Sharing the field among bonds: the XYZ model in a field on a graph of five sites and five bonds

Each site has a spin ½ with Pauli matrices X, Y, Z, and a string is a product of these. Enclose the lowest eigenvalue E₀ of
  (a) H = −2X₁X₂ − Y₁Y₂ − 4X₂X₃ + Y₂Y₃ − Z₂Z₃ − 4X₂X₄ + Y₂Y₄ − 4X₃X₄ + Y₃Y₄ − Z₃Z₄ − 2X₄X₅ − Y₄Y₅ − 8Z₁ − 2Z₂ − 8Z₃ − 2Z₄ − 8Z₅
  (b) H = −5X₁X₂ − Y₁Y₂ − 3X₂X₃ − Y₂Y₃ − 3X₂X₄ − Y₂Y₄ − 3X₃X₄ − Y₃Y₄ − 5X₄X₅ − Y₄Y₅ − 6Z₁ − 6Z₂ − 6Z₃ − 6Z₄ − 6Z₅
  (c) H = −7X₁X₂ − 2Y₁Y₂ + 2Z₁Z₂ − 9X₂X₃ − 4Y₂Y₃ − 9X₂X₄ − 4Y₂Y₄ − 9X₃X₄ − 4Y₃Y₄ − 7X₄X₅ − 2Y₄Y₅ + 2Z₄Z₅ − 6Z₁ − 18Z₂ − 12Z₃ − 18Z₄ − 6Z₅
  (d) H = −5X₁X₂ + Y₁Y₂ − 5X₂X₃ − 5X₂X₄ − Y₂Y₄ + 2Z₂Z₄ − 5X₃X₄ − 5X₄X₅ + Y₄Y₅ − 6Z₁ − 8Z₂ − 8Z₃ − 8Z₄ − 6Z₅

Bounds are rounded outwards (lower ones down, upper ones up). Percentages come from the rounded numbers as printed.

(a) Giving each term its own lowest eigenvalue, E₀ ≥ −51. On one bond, ZZ = q = ±1 is conserved, so YY = −qXX and the second Z is q times the first. That leaves two anticommuting strings, so xXX + yYY + zZZ with fields −b and −b′ has the lowest level qz − √((x − qy)² + (b + qb′)²), listed below for q = 1 and then −1. Each site's field may be divided among its bonds so as to raise the total. Split H into the left sides of
  −2X₁X₂ − Y₁Y₂ − 8Z₁ − (1/2)Z₂ ≥ min(−√(1² + (17/2)²), −√(3² + (15/2)²)) = −√293/2
  −4X₂X₃ + Y₂Y₃ − Z₂Z₃ − (3/2)Z₂ − (5/2)Z₃ ≥ min(−1 − √(5² + 4²), 1 − √(3² + 1²)) = −1 − √41
  −4X₂X₄ + Y₂Y₄ − (7/2)Z₄ ≥ min(−√(5² + (7/2)²), −√(3² + (7/2)²)) = −√149/2
  −4X₃X₄ + Y₃Y₄ − Z₃Z₄ − (11/2)Z₃ + 2Z₄ ≥ min(−1 − √(5² + (7/2)²), 1 − √(3² + (15/2)²)) = −1 − √149/2
  −2X₄X₅ − Y₄Y₅ − (1/2)Z₄ − 8Z₅ ≥ −√293/2
So E₀ ≥ −2 − √41 − √149 − √293 ≥ −37.7270.

For an upper bound, take these blocks side by side (unnormalized, with Z = 1 on ↑):
  |↑⟩ on site 1, with ⟨X₁⟩ = ⟨Y₁⟩ = 0, ⟨Z₁⟩ = 1
  7|↑↑↑⟩ + 2|↑↓↓⟩ + 3|↓↑↓⟩ + 2|↓↓↑⟩ on sites 2, 3 and 4, with ⟨X₂⟩ = ⟨Y₂⟩ = ⟨X₄⟩ = ⟨Y₄⟩ = 0, ⟨Z₂⟩ = ⟨Z₄⟩ = ⟨X₂X₃⟩ = ⟨Z₂Z₃⟩ = ⟨X₃X₄⟩ = ⟨Z₃Z₄⟩ = 20/33, ⟨Z₃⟩ = ⟨X₂X₄⟩ = 25/33, ⟨Y₂Y₃⟩ = ⟨Y₃Y₄⟩ = −8/33, ⟨Y₂Y₄⟩ = −17/33
  |↑⟩ on site 5, with ⟨X₅⟩ = ⟨Y₅⟩ = 0, ⟨Z₅⟩ = 1
A term's mean is the product of its parts' means in the blocks. This gives ⟨H⟩ = −4·(20/33) − 8/33 − 20/33 − 4·(25/33) − 17/33 − 4·(20/33) − 8/33 − 20/33 − 8 − 2·(20/33) − 8·(25/33) − 2·(20/33) − 8 = −1141/33 ≤ −34.5757.

Hence −37.7270 ≤ E₀ ≤ −34.5757, a gap of 9.1% of the trial energy's depth below the spectrum's mean (at 0). Numerically (uncertified) E₀ ≈ −34.8375, so the lower bound has 92% of the slack.

(b) Term by term, E₀ ≥ −54. Split H into the left sides of
  −5X₁X₂ − Y₁Y₂ − 6Z₁ − (5/2)Z₂ ≥ min(−√(4² + (17/2)²), −√(6² + (7/2)²)) = −√353/2
  −3X₂X₃ − Y₂Y₃ − (3/2)Z₂ − 3Z₃ ≥ min(−√(2² + (9/2)²), −√(4² + (3/2)²)) = −√97/2
  −3X₂X₄ − Y₂Y₄ − 2Z₂ − 2Z₄ ≥ min(−√(2² + 4²), −√(4² + 0²)) = −2√5
  −3X₃X₄ − Y₃Y₄ − 3Z₃ − (3/2)Z₄ ≥ −√97/2
  −5X₄X₅ − Y₄Y₅ − (5/2)Z₄ − 6Z₅ ≥ −√353/2
So E₀ ≥ −2√5 − √97 − √353 ≥ −33.1093.

For an upper bound, take these blocks side by side:
  6|↑↑⟩ − 2|↑↓⟩ − |↓↑⟩ + |↓↓⟩ on sites 1 and 2, with ⟨Z₁⟩ = 19/21, ⟨X₂⟩ = −13/21, ⟨Y₂⟩ = 0, ⟨Z₂⟩ = 16/21, ⟨X₁X₂⟩ = 8/21, ⟨Y₁Y₂⟩ = −4/21
  3|↑⟩ − |↓⟩ on site 3, with ⟨X₃⟩ = −3/5, ⟨Y₃⟩ = 0, ⟨Z₃⟩ = 4/5
  6|↑↑⟩ − |↑↓⟩ − 2|↓↑⟩ + |↓↓⟩ on sites 4 and 5, with ⟨X₄⟩ = −13/21, ⟨Y₄⟩ = 0, ⟨Z₄⟩ = 16/21, ⟨Z₅⟩ = 19/21, ⟨X₄X₅⟩ = 8/21, ⟨Y₄Y₅⟩ = −4/21
This gives ⟨H⟩ = −5·(8/21) + 4/21 − 3·(−13/21)·(−3/5) − 3·(−13/21)·(−13/21) − 3·(−3/5)·(−13/21) − 5·(8/21) + 4/21 − 6·(19/21) − 6·(16/21) − 6·(4/5) − 6·(16/21) − 6·(19/21) ≤ −31.6068.

Hence −33.1093 ≤ E₀ ≤ −31.6068, a gap of 4.8% of the trial energy's depth below the spectrum's mean (at 0). Numerically E₀ ≈ −32.3684, so the upper bound has 51% of the slack.

(c) Term by term, E₀ ≥ −121. Split H into the left sides of
  −7X₁X₂ − 2Y₁Y₂ + 2Z₁Z₂ − 6Z₁ − 6Z₂ ≥ min(2 − √(5² + 12²), −2 − √(9² + 0²)) = −11
  −9X₂X₃ − 4Y₂Y₃ − 6Z₂ − 6Z₃ ≥ min(−√(5² + 12²), −√(13² + 0²)) = −13
  −9X₂X₄ − 4Y₂Y₄ − 6Z₂ − 6Z₄ ≥ −13
  −9X₃X₄ − 4Y₃Y₄ − 6Z₃ − 6Z₄ ≥ −13
  −7X₄X₅ − 2Y₄Y₅ + 2Z₄Z₅ − 6Z₄ − 6Z₅ ≥ −11
So E₀ ≥ −61.

Both values of q tie on every bond, as these fields are tuned to make a product state exact. With ⟨Z⟩ = 2/3 and ⟨X⟩ = √5/3 on every site, ⟨H⟩ = −41·(5/9) + 4·(4/9) − 60·(2/3) = −61. The bounds meet, so E₀ = −61.

(d) Term by term, E₀ ≥ −66. Split H into the left sides of
  −5X₁X₂ + Y₁Y₂ − 6Z₁ − Z₂ ≥ min(−√(6² + 7²), −√(4² + 5²)) = −√85
  −5X₂X₃ − 2Z₂ − 4Z₃ ≥ min(−√(5² + 6²), −√(5² + 2²)) = −√61
  −5X₂X₄ − Y₂Y₄ + 2Z₂Z₄ − 5Z₂ − (9/2)Z₄ ≥ min(2 − √(4² + (19/2)²), −2 − √(6² + (1/2)²)) = 2 − 5√17/2
  −5X₃X₄ − 4Z₃ − 2Z₄ ≥ −√61
  −5X₄X₅ + Y₄Y₅ − (3/2)Z₄ − 6Z₅ ≥ min(−√(6² + (15/2)²), −√(4² + (9/2)²)) = −3√41/2
So E₀ ≥ 2 − 5√17/2 − 3√41/2 − 2√61 − √85 ≥ −42.7525.

For an upper bound, start from the state with Z₁ = Z₂ = Z₃ = Z₄ = Z₅ = 1. With c = cos θ and s = sin θ, U = exp(iθG/2) has U†PU = cP + i·sPG if P anticommutes with G. Apply U in turn for
  G = Y₄X₅, c₁ = 15/17, s₁ = −8/17
  G = X₁Y₂, c₂ = 15/17, s₂ = −8/17
  G = Y₃X₄, c₃ = 12/13, s₃ = −5/13
  G = Y₂X₃, c₄ = 12/13, s₄ = −5/13
Only products of the fixed strings have nonzero means in the starting state, so ⟨X₁X₂⟩ = −s₂c₄ = 96/221, ⟨Y₁Y₂⟩ = s₂ = −8/17, ⟨X₂X₃⟩ = −c₂s₄ = 75/221, ⟨X₂X₄⟩ = c₂s₃s₄ = 375/2873, ⟨Y₂Y₄⟩ = 0, ⟨Z₂Z₄⟩ = c₁c₂c₃c₄ = 32400/48841, ⟨X₃X₄⟩ = −s₃ = 5/13, ⟨X₄X₅⟩ = −s₁ = 8/17, ⟨Y₄Y₅⟩ = s₁c₃ = −96/221, ⟨Z₁⟩ = c₂ = 15/17, ⟨Z₂⟩ = c₂c₄ = 180/221, ⟨Z₃⟩ = c₃c₄ = 144/169, ⟨Z₄⟩ = c₁c₃ = 180/221, ⟨Z₅⟩ = c₁ = 15/17. This gives ⟨H⟩ = −5·(96/221) − 8/17 − 5·(75/221) − 5·(375/2873) + 2·(32400/48841) − 5·(5/13) − 5·(8/17) − 96/221 − 6·(15/17) − 8·(180/221) − 8·(144/169) − 8·(180/221) − 6·(15/17) ≤ −38.8121.

Hence −42.7525 ≤ E₀ ≤ −38.8121, a gap of 10% of the trial energy's depth below the spectrum's mean (at 0). Numerically E₀ ≈ −40.1765, so the lower bound has 65% of the slack.